Necessary and sufficient conditions for the finite-range well (1 − 3r²)² to bind

In the continuum in three dimensions, H = −∇² − g v(r) (ħ = 1, mass ½), with v(r) = (1 − 3r²)² for r < 1 and v = 0 beyond. For angular momenta ℓ = 0, 1, 2, 5, 6, 7 and 12, bound the coupling at which the first bound state appears.

Bounds and their coefficients are rounded outwards (lower bounds down, sufficient couplings up). The table of lower bounds and the errors come from the printed numbers.

With t = ln r and λ = ℓ + ½, a sector binds exactly when some w(t), which stands for √r times the radial function, has ∫(w′² + λ²w²) dt < g∫q w² dt, where q = r²v. Hölder's inequality and the sharp Sobolev inequality on the line then require g^p I(p) ≥ C(2λ)^(2p−1), with I(p) = ∫q^p dt and C = p^p Γ(p)²/((p − 1)^(p−1) Γ(2p)) (Glaser–Martin–Grosse–Thirring). p = 1 is Bargmann's condition.

I(1) = ∫₀¹ [r − 6r³ + 9r⁵] dr = 1/2 − 3/2 + 3/2 = 1/2 = 0.5, so g ≥ 4λ
I(2) = ∫₀¹ [r³ − 12r⁵ + 54r⁷ − 108r⁹ + 81r¹¹] dr = 1/4 − 2 + 27/4 − 54/5 + 27/4 = 19/20 = 0.95, so g ≥ 2.3693λ^(3/2)
I(3) = ∫₀¹ [r⁵ − 18r⁷ + 135r⁹ − 540r¹¹ + 1215r¹³ − 1458r¹⁵ + 729r¹⁷] dr = 1/6 − 9/4 + 27/2 − 45 + 1215/14 − 729/8 + 81/2 = 433/168 ≈ 2.57738, so g ≥ 1.4083λ^(5/3)
I(4) = ∫₀¹ [r⁷ − 24r⁹ + 252r¹¹ − 1512r¹³ + 5670r¹⁵ − 13608r¹⁷ + 20412r¹⁹ − 17496r²¹ + 6561r²³] dr = 1/8 − 12/5 + 21 − 108 + 2835/8 − 756 + 5103/5 − 8748/11 + 2187/8 = 3433/440 ≈ 7.80227, so g ≥ 1.0266λ^(7/4)
I(6) = ∫₀¹ [r¹¹ − 36r¹³ + 594r¹⁵ − 5940r¹⁷ + 40095r¹⁹ − 192456r²¹ + 673596r²³ − 1732104r²⁵ + 3247695r²⁷ − 4330260r²⁹ + 3897234r³¹ − 2125764r³³ + 531441r³⁵] dr = 6233891/74256 ≈ 83.9513, so g ≥ 0.71300λ^(11/6)
p → ∞ is Hardy's bound. q peaks at r = 1, and q ≤ 4 gives g ≥ λ²/4.

The resulting lower bounds on g are:
ℓ | p = 1 | 2 | 3 | 4 | 6 | ∞
0 | 2.00 | 0.837 | 0.443 | 0.305 | 0.200 | 0.0625
1 | 6.00 | 4.35 | 2.76 | 2.08 | 1.49 | 0.562
2 | 10.0 | 9.36 | 6.48 | 5.10 | 3.82 | 1.56
5 | 22.0 | 30.5 | 24.1 | 20.2 | 16.2 | 7.56
6 | 26.0 | 39.2 | 31.8 | 27.1 | 22.0 | 10.5
7 | 30.0 | 48.6 | 40.4 | 34.8 | 28.6 | 14.0
12 | 50.0 | 104.7 | 94.8 | 85.3 | 73.1 | 39.0

Martin's s-wave condition is g² ∫v dr ∫r²v dr ≥ 1. Here ∫v dr = 1 − 2 + 9/5 = 4/5 = 0.8 and ∫r²v dr = 1/3 − 6/5 + 9/7 = 44/105 ≈ 0.419048, so g ≥ 1.72.

Any trial w gives a sufficient coupling, the left side's integral over the right's. Calogero's has a kink at r = R, and the Sobolev optimizers are smooth.
ℓ = 0: √min(r/R, R/r) with R = 0.93 gives 1/0.43310, or 2.309. √sech(ln(r/0.86)) gives (3π/8)/0.472035, or 2.50.
ℓ = 1: min(r/R, R/r)^(3/2) with R = 0.94 gives 3/0.37352, or 8.04. √sech(3 ln(r/0.91)) gives (9π/8)/0.435532, or 8.12.
ℓ = 2: min(r/R, R/r)^(5/2) with R = 0.94 gives 5/0.33531, or 15.0. √sech(5 ln(r/0.92)) gives (15π/8)/0.413490, or 14.25.
ℓ = 5: min(r/R, R/r)^(11/2) with R = 0.95 gives 11/0.25858, or 42.6. √sech(11 ln(r/0.93)) gives (33π/8)/0.350588, or 36.97.
ℓ = 6: min(r/R, R/r)^(13/2) with R = 0.95 gives 13/0.24060, or 54.1. √sech(13 ln(r/0.94)) gives (39π/8)/0.331522, or 46.20.
ℓ = 7: min(r/R, R/r)^(15/2) with R = 0.95 gives 15/0.22493, or 66.7. √sech(15 ln(r/0.94)) gives (45π/8)/0.314671, or 56.16.
ℓ = 12: min(r/R, R/r)^(25/2) with R = 0.96 gives 25/0.17042, or 147. sech(25 ln(r/0.94)/2) gives (100/3)/0.286611, or 116.4.

A validated node count gives the true thresholds, and relative errors are measured from the middle of its interval. The table has them for the better upper bound and for the best finite p above. Its last columns share out the latter's loss, unless that is negligible, between the two inequalities, in the true state (uncertified).
ℓ | between | upper bound's error | p | its error | Hölder's share | Sobolev's
0 | 2.2572 and 2.2573 | 2.3% | 1 | 11% | 82% | 18%
1 | 7.612 and 7.613 | 5.6% | 1 | 21% | 79% | 21%
2 | 13.745 and 13.746 | 3.7% | 1 | 27% | 77% | 23%
5 | 36.616 and 36.617 | 0.97% | 2 | 17% | 84% | 16%
6 | 45.692 and 45.693 | 1.1% | 2 | 14% | 85% | 15%
7 | 55.473 and 55.474 | 1.2% | 2 | 12% | 86% | 14%
12 | 114.58 and 114.59 | 1.6% | 2 | 8.6% | 88% | 12%